A particle in a convex hexagon

The vertices are A(0, 0), B(4, 0), C(7, 1), D(8, 4), E(2, 7) and F(1, 5). Bound the lowest eigenvalue λ of the continuum −∇² with hard walls.

Bounds are rounded outwards (lower ones down, upper ones up), and mean energies are rounded up. Gaps and errors come from the printed bounds.

Each side has a linear function d that vanishes on it, and a point's distance from it is d/|∇d|.

side | function | length | value at (4, 3) | length/distance
AB | d₁ = y | 4 | 3 | 4/3
BC | d₂ = 3y + 4 − x | √10 | 9 | 10/9
CD | d₃ = y + 20 − 3x | √10 | 11 | 10/11
DE | d₄ = 16 − x − 2y | 3√5 | 6 | 5/2
EF | d₅ = 2x + 3 − y | √5 | 8 | 5/8
FA | d₆ = 5x − y | √26 | 17 | 26/17

The area is S = 37.5, the perimeter P = 24.368, and the last column adds up to Q = 8.0079. As 11d₂ + 14d₄ + 5d₆ = 268, the inradius is R ≤ 268/(11√10 + 14√5 + 5√26) ≤ 2.927. With j = 2.4048255… the first zero of J₀, the classical inequalities for convex regions give:

name | inequality | bound
Hersch | λ ≥ (π/2R)² | 0.2880
Makai | λ ≥ (πP/4S)² | 0.2604
Faber–Krahn | λ ≥ πj²/S | 0.4844
Pólya–Szegő | λ ≤ j²Q/2S | 0.6175
Pólya | λ ≤ (πP/2S)² | 1.042

Next, |∇ψ|² = (1/3)(∂yψ)² + (1/7)(∂xψ + 2∂yψ)² + (2/21)(3∂xψ − ∂yψ)². The longest chords in these directions are 7×(0, 1) (between E and (2, 0)), (16/5)×(1, 2) (between A and (16/5, 32/5)) and (11/5)×(3, −1) (between F and (38/5, 14/5)). On a chord t×v, the squared derivative along v costs at least π²/t², so λ ≥ π²(1/147 + 25/1792 + 50/2541) ≥ 0.3990.

Barta's bound is the infimum of −∇²φ/φ for a positive φ. With φ = d₁^0.9 d₂^0.1 d₃^0.8 d₄^0.9 d₅^0.1 d₆^0.9 that ratio is

0.09/d₁² + 0.9/d₂² + 1.6/d₃² + 0.45/d₄² + 0.45/d₅² + 2.34/d₆² − 0.54/(d₁d₂) − 1.44/(d₁d₃) + 3.24/(d₁d₄) + 0.18/(d₁d₅) + 1.62/(d₁d₆) − 0.96/(d₂d₃) + 0.9/(d₂d₄) + 0.1/(d₂d₅) + 1.44/(d₂d₆) − 1.44/(d₃d₄) + 1.12/(d₃d₅) + 23.04/(d₃d₆) + 4.86/(d₄d₆) − 1.98/(d₅d₆).

Exact Bernstein coefficients on 11 triangles show it to be at least 0.375. At (4.2, 2.5), where d = (2.5, 7.3, 9.9, 6.8, 8.9, 18.5), it is 0.3766. This bound is below Faber–Krahn's.

Crouzeix–Raviart elements prove λ₂ ≥ 1.20, so Temple's bound is mean − variance/(1.20 − mean). The trial states are d₁d₂d₃d₄d₅d₆ times a polynomial. The mean energy and variance below belong to the polynomial that is best for Temple, and Rayleigh's upper bound has its own.

degree | terms | mean | variance | Temple | Rayleigh | gap/Rayleigh | time
0 | 1 | 0.6360 | 0.2701 | 0.1570 | 0.6360 | 75% | 5 ms
1 | 3 | 0.5827 | 0.1768 | 0.2962 | 0.5720 | 48% | 6 ms
2 | 6 | 0.6407 | 0.1728 | 0.3317 | 0.5571 | 40% | 7 ms
4 | 15 | 0.645514 | 0.154044 | 0.3676 | 0.5434 | 32% | 10 ms
6 | 28 | 0.6531 | 0.1387 | 0.3994 | 0.5394 | 26% | 20 ms
8 | 45 | 0.6734 | 0.12983 | 0.4268 | 0.5380 | 21% | 40 ms

Lehmann–Goerisch with 706 quintic finite-element functions gives 0.5365487 ≤ λ ≤ 0.5365490. Measured from the latter, Temple's error at degree 8 is about 76 times Rayleigh's. At F, with 164.7°, ψ grows as r^1.09, but these polynomials as r².